From density inequalities to an energy bound: Eu⁴⁰⁺

Eu⁴⁰⁺ (vanadium-like europium) has 23 electrons and a fixed nucleus, with H = Σᵢ(−½∇ᵢ² − 63/rᵢ) + W (continuum, nonrelativistic, atomic units), where W sums 1/rᵢⱼ over 253 pairs. A state with density ρ has kinetic energy T ≥ K∫ρ^(5/3) with K = 2.235 (Lieb–Thirring, with Frank, Hundertmark, Jex and Nam's constant), and ⟨W⟩ ≥ D(ρ) − C∫ρ^(4/3) with C = 1.68 (Lieb–Oxford), where D is the Hartree energy. Use them to bound Eu⁴⁰⁺'s lowest energy E.

Bounds are rounded outwards (lower ones down, upper ones up). Gaps and percentages come from the printed numbers.

The Hartree–Fock determinant [Ar] 3d⁵ ⁶S gives E ≤ −9225. It has T = 9226 against K∫ρ^(5/3) = 6717, and a repulsion 160 below its Hartree energy against the allowance C∫ρ^(4/3) = 341 (ρ spherically averaged). So Lieb–Thirring gives away 2509, or 27% of T, and Lieb–Oxford 181.

Without W, Lieb–Thirring gives E ≥ −1.471 × 63² × 23^(1/3) ≥ −16604, where the exact shells give −63²(2/2 + 8/8 + 13/18) ≥ −10805. To keep W, use D(ρ) ≥ ∫Vρ − D(σ), which drops D(ρ − σ) ≥ 0. Here σ is a sum of Gaussians of charges q and radii a, with the potential V = Σq erf(r/a)/r. Then E ≥ 23μ − D(σ) + ∫min[Kρ^(5/3) − Cρ^(4/3) − (63/r − V + μ)ρ], minimized over ρ at each point. With (q, a) = (0.24, 0.0034), (1.6, 0.016), (5.4, 0.05), (15.6, 0.13) and μ = −120, E ≥ −14701. That is still 3896 below the bare shells.

Instead, apply Lieb–Thirring only to a share ε of T, just to tame the concave term, and keep the rest exact. As f(ρ) = εKρ^(5/3) − Cρ^(4/3) ≥ −C²ρ/(4εK), that costs about εT + 23C²/(4εK) = 9226ε + 7.26/ε, which suggests ε ≈ 0.028. The full bound is best at ε = 0.028, which leaves 23 electrons in h = −0.486∇² − 63/r + V − C²/(0.112K), a shift of about 11.3. Then (q, a) = (1.3, 0.014), (6.5, 0.06), (15.2, 0.19) gives D(σ) ≤ 1645.51 (the unrounded sum of self-energies near 48.2, 281, 485 and cross terms near 155, 117, 560) and, per electron, the lower bounds 1s² −1786.97, 2s² −351.62, 2p⁶ −338.13, 3s² −133.99, 3p⁶ −128.55, 3d⁵ −119.22, so E ≥ −7941.34 − 1645.51 ≥ −9587.

A better line under f is a tangent to its convex envelope g, taken at the local value of σ: f(ρ) ≥ g(σ) + g′(σ)(ρ − σ). For ε = 0.037, g = f above ρ = (C/(2εK))³ = 1048, where the determinant has about 6.9 electrons. Now h = −0.4815∇² − 63/r + V + g′(σ), with (q, a) = (0.2, 0.0076), (1.2, 0.017), (6.4, 0.061), (15.2, 0.19). The tables give its terms at a few radii (adding V's parts as rounded), and then its filled levels beside the unscreened ones.

r | σ | V | g′(σ)
0.01 | 50800 | 19 + 71 + 117 + 90 = 297 | 106
0.02 | 16000 | 10 + 54 + 114 + 90 = 268 | 31.1
0.05 | 2970 | 4 + 24 + 96 + 88 = 212 | −3.72
0.1 | 646 | 2 + 12 + 63 + 83 = 160 | −8.53
0.2 | 132 | 1 + 6 + 32 + 66 = 105 | −8.53
0.5 | 0.391 | 0.4 + 2.4 + 12.8 + 30.4 = 46.0 | −8.53

subshell | electrons | −63²/(1.926n²) | determinant's orbital energy | level ≥
1s | 2 | −2061 | −1767 | −1749.93
2s | 2 | −515 | −346 | −348.14
2p | 6 | −515 | −333 | −336.67
3s | 2 | −229 | −127 | −131.56
3p | 6 | −229 | −121 | −126.59
3d | 5 | −229 | −112 | −117.77

With D(σ) ≤ 1639.79 (the unrounded sum of self-energies near 2.10, 33.8, 268, 485 and cross terms near 14.5, 23.5, 18.0, 137, 108, 550) and ∫[σg′(σ) − g(σ)] ≤ 72.78, E ≥ −7827.67 − 1639.79 − 72.78 ≥ −9541. Other shares, with σ refitted, give:

ε | constant shift: E ≥ | tangent: E ≥ | gain
0.009 | −9956 | −9956 | none
0.02 | −9615 | −9601 | 14
0.07 | −9853 | −9597 | 256
0.1 | −10147 | −9675 | 472

Evaluating each step in the determinant splits the gap (uncertified):

step | constant, ε = 0.028 | tangent, ε = 0.037
Lieb–Oxford | 181.0 | 181.0
Lieb–Thirring on εT | 70.3 | 92.8
replacing f by a line | 106.9 | 38.6
D(ρ − σ) | 0.3 | 0.1
the rest (orbital relaxation, mesh and rounding) | 3.5 | 3.5

The pointwise, constant and tangent bounds miss the determinant by 59%, 3.9% and 3.4% of its energy. In the last, Lieb–Oxford causes 57% of the gap. The bound −9541 closes 80% of the bare shells' gap. Onsager's smearing, which needs no share of T, gives the best bound, E ≥ −9369. The pointwise, constant and tangent bounds took 0.5, 0.8 and 4 seconds, but the constant one started from the σ of Onsager's bound, which took 2.